Kerr modes with frequency doubling on an infinite decorated chain of three sites per cell

The a are boson annihilation operators, with no limit on the numbers n = a†a. H is the sum of h over all shifts of the site numbers by multiples of 3. Enclose the ground-state energy per cell, e₀, for
  (a) h = −8a₁†a₁ + 4a₂†a₂ + 2a₃†a₃ + 3a₁†²a₁² + 3a₂†²a₂² + 3a₃†²a₃² − (8a₁ + 3a₂ + 8a₃ + 4a₂†²a₁ + 2a₄†²a₁ + 6a₃†²a₂ + 6a₅†²a₂ + 6a₄†²a₃ + h.c.)
  (b) h = 6a₁†a₁ + 2a₂†a₂ + a₃†a₃ + 2a₁†²a₁² + a₂†²a₂² + a₃†²a₃² − (8a₁ + 8a₂ + 8a₃ + 2a₂†²a₁ + a₄†²a₁ + a₃†²a₂ + 2a₅†²a₂ + a₄†²a₃ + h.c.)
  (c) h = 4a₁†a₁ − 8a₂†a₂ − 8a₃†a₃ + 3a₁†²a₁² + 2a₂†²a₂² + 3a₃†²a₃² − (3a₁ + 4a₂ + 2a₃ + 2a₂†²a₁ + 2a₄†²a₁ + 4a₃†²a₂ + 4a₅†²a₂ + 2a₄†²a₃ + h.c.)
  (d) h = a₁†a₁ + 6a₂†a₂ + 6a₃†a₃ + a₁†²a₁² + a₂†²a₂² + a₃†²a₃² − (4a₁ + 4a₂ + 3a₃ + 3a₂†²a₁ + a₄†²a₁ + a₃†²a₂ + a₅†²a₂ + a₄†²a₃ + h.c.)

Bounds are rounded outwards (lower ones down, upper ones up). Percentages come from the rounded numbers as printed.

(a) With |A|² = A†A, put each term that changes the n's into a square:
  (2/3)|6a₁ − a₂²|² = 24a₁†a₁ + (2/3)a₂†²a₂² − (4a₂†²a₁ + h.c.)
  (1/2)|4a₁ − a₄²|² = 8a₁†a₁ + (1/2)a₄†²a₄² − (2a₄†²a₁ + h.c.)
  2|3a₂ − a₃²|² = 18a₂†a₂ + 2a₃†²a₃² − (6a₃†²a₂ + h.c.)
  (3/2)|4a₂ − a₅²|² = 24a₂†a₂ + (3/2)a₅†²a₅² − (6a₅†²a₂ + h.c.)
  (3/2)|4a₃ − a₄²|² = 24a₃†a₃ + (3/2)a₄†²a₄² − (6a₄†²a₃ + h.c.)
  (8/5)|−5 + a₁|² = 40 + (8/5)a₁†a₁ − (8a₁ + h.c.)
  (3/5)|−5 + a₂|² = 15 + (3/5)a₂†a₂ − (3a₂ + h.c.)
  2|−4 + a₃|² = 32 + 2a₃†a₃ − (8a₃ + h.c.)
Since a†²a² = n(n − 1), what is left, up to shifts, is −87 and a function of each whole number n:
  n₁(n₁ − 1) − (208/5)n₁ ≥ −2268/5, at n₁ = 21
  (5/6)n₂(n₂ − 1) − (193/5)n₂ ≥ −2332/5, at n₂ = 24
  n₃(n₃ − 1) − 24n₃ ≥ −156, at n₃ = 12
The squares are nonnegative, so adding all this gives e₀ ≥ −1163.

For an upper bound, take coherent states with α = (4, 4.5, 3.5) in every cell, which replace each a and a† by its α. Then ⟨h⟩ = −8·16 + 4·20.25 + 2·12.25 + 3·256 + 3·410.0625 + 3·150.0625 − 16·4 − 6·4.5 − 16·3.5 − 8·81 − 4·64 − 12·55.125 − 12·91.125 − 12·56 = −1052.125.

Hence −1163 ≤ e₀ ≤ −1052.125, a gap of 11% of the trial energy's depth below the vacuum (at 0).

(b) Take
  (1/3)|6a₁ − a₂²|² = 12a₁†a₁ + (1/3)a₂†²a₂² − (2a₂†²a₁ + h.c.)
  (1/2)|2a₁ − a₄²|² = 2a₁†a₁ + (1/2)a₄†²a₄² − (a₄†²a₁ + h.c.)
  (1/12)|4a₂ − 3a₃²|² = (4/3)a₂†a₂ + (3/4)a₃†²a₃² − (a₃†²a₂ + h.c.)
  (1/2)|4a₂ − a₅²|² = 8a₂†a₂ + (1/2)a₅†²a₅² − (2a₅†²a₂ + h.c.)
  (1/2)|2a₃ − a₄²|² = 2a₃†a₃ + (1/2)a₄†²a₄² − (a₄†²a₃ + h.c.)
  (4/5)|−5 + 2a₁|² = 20 + (16/5)a₁†a₁ − (8a₁ + h.c.)
  (8/5)|−5 + a₂|² = 40 + (8/5)a₂†a₂ − (8a₂ + h.c.)
  (8/3)|−3 + a₃|² = 24 + (8/3)a₃†a₃ − (8a₃ + h.c.)
What is left, up to shifts, is −84 and
  n₁(n₁ − 1) − (56/5)n₁ ≥ −186/5, at n₁ = 6
  (1/6)n₂(n₂ − 1) − (134/15)n₂ ≥ −621/5, at n₂ = 27
  (1/4)n₃(n₃ − 1) − (11/3)n₃ ≥ −46/3, at n₃ = 8
So e₀ ≥ −3911/15 ≥ −260.7334.

For an upper bound, take coherent states with α = (2.5, 4.5, 2.5) in every cell. Then ⟨h⟩ = 6·6.25 + 2·20.25 + 6.25 + 2·39.0625 + 410.0625 + 39.0625 − 16·2.5 − 16·4.5 − 16·2.5 − 4·50.625 − 2·15.625 − 2·28.125 − 4·91.125 − 2·15.625 = −226.25.

Hence −260.7334 ≤ e₀ ≤ −226.25, a gap of 15% of the trial energy's depth below the vacuum (at 0).

(c) Take
  (1/3)|6a₁ − a₂²|² = 12a₁†a₁ + (1/3)a₂†²a₂² − (2a₂†²a₁ + h.c.)
  |2a₁ − a₄²|² = 4a₁†a₁ + a₄†²a₄² − (2a₄†²a₁ + h.c.)
  2|2a₂ − a₃²|² = 8a₂†a₂ + 2a₃†²a₃² − (4a₃†²a₂ + h.c.)
  |4a₂ − a₅²|² = 16a₂†a₂ + a₅†²a₅² − (4a₅†²a₂ + h.c.)
  |2a₃ − a₄²|² = 4a₃†a₃ + a₄†²a₄² − (2a₄†²a₃ + h.c.)
  |−3 + a₁|² = 9 + a₁†a₁ − (3a₁ + h.c.)
  (4/5)|−5 + a₂|² = 20 + (4/5)a₂†a₂ − (4a₂ + h.c.)
  (2/3)|−3 + a₃|² = 6 + (2/3)a₃†a₃ − (2a₃ + h.c.)
What is left, up to shifts, is −35 and
  n₁(n₁ − 1) − 13n₁ ≥ −49, at n₁ = 7
  (2/3)n₂(n₂ − 1) − (164/5)n₂ ≥ −420, at n₂ = 25
  n₃(n₃ − 1) − (38/3)n₃ ≥ −140/3, at n₃ = 7
So e₀ ≥ −1652/3 ≥ −550.6667.

For an upper bound, take coherent states with α = (2.5, 4.5, 3) in every cell. Then ⟨h⟩ = 4·6.25 − 8·20.25 − 8·9 + 3·39.0625 + 2·410.0625 + 3·81 − 6·2.5 − 8·4.5 − 4·3 − 4·50.625 − 4·15.625 − 8·40.5 − 8·91.125 − 4·18.75 = −484.6875.

Hence −550.6667 ≤ e₀ ≤ −484.6875, a gap of 14% of the trial energy's depth below the vacuum (at 0).

(d) Take
  (3/4)|4a₁ − a₂²|² = 12a₁†a₁ + (3/4)a₂†²a₂² − (3a₂†²a₁ + h.c.)
  (1/4)|4a₁ − a₄²|² = 4a₁†a₁ + (1/4)a₄†²a₄² − (a₄†²a₁ + h.c.)
  (1/20)|5a₂ − 4a₃²|² = (5/4)a₂†a₂ + (4/5)a₃†²a₃² − (a₃†²a₂ + h.c.)
  (1/4)|4a₂ − a₅²|² = 4a₂†a₂ + (1/4)a₅†²a₅² − (a₅†²a₂ + h.c.)
  (1/6)|6a₃ − a₄²|² = 6a₃†a₃ + (1/6)a₄†²a₄² − (a₄†²a₃ + h.c.)
  |−4 + a₁|² = 16 + a₁†a₁ − (4a₁ + h.c.)
  (2/11)|−11 + 2a₂|² = 22 + (8/11)a₂†a₂ − (4a₂ + h.c.)
  (3/2)|−2 + a₃|² = 6 + (3/2)a₃†a₃ − (3a₃ + h.c.)
What is left, up to shifts, is −44 and
  (7/12)n₁(n₁ − 1) − 16n₁ ≥ −707/6, at n₁ = 14
  (1/44)n₂ ≥ 0, at n₂ = 0
  (1/5)n₃(n₃ − 1) − (3/2)n₃ ≥ −18/5, at n₃ = 4
So e₀ ≥ −4963/30 ≥ −165.4334.

For an upper bound, take coherent states with α = (3.8, 3.8, 2.2) in every cell. Then ⟨h⟩ = 14.44 + 6·14.44 + 6·4.84 + 208.5136 + 208.5136 + 23.4256 − 8·3.8 − 8·3.8 − 6·2.2 − 6·54.872 − 2·54.872 − 2·18.392 − 2·54.872 − 2·31.768 = −152.4672.

Hence −165.4334 ≤ e₀ ≤ −152.4672, a gap of 8.5% of the trial energy's depth below the vacuum (at 0).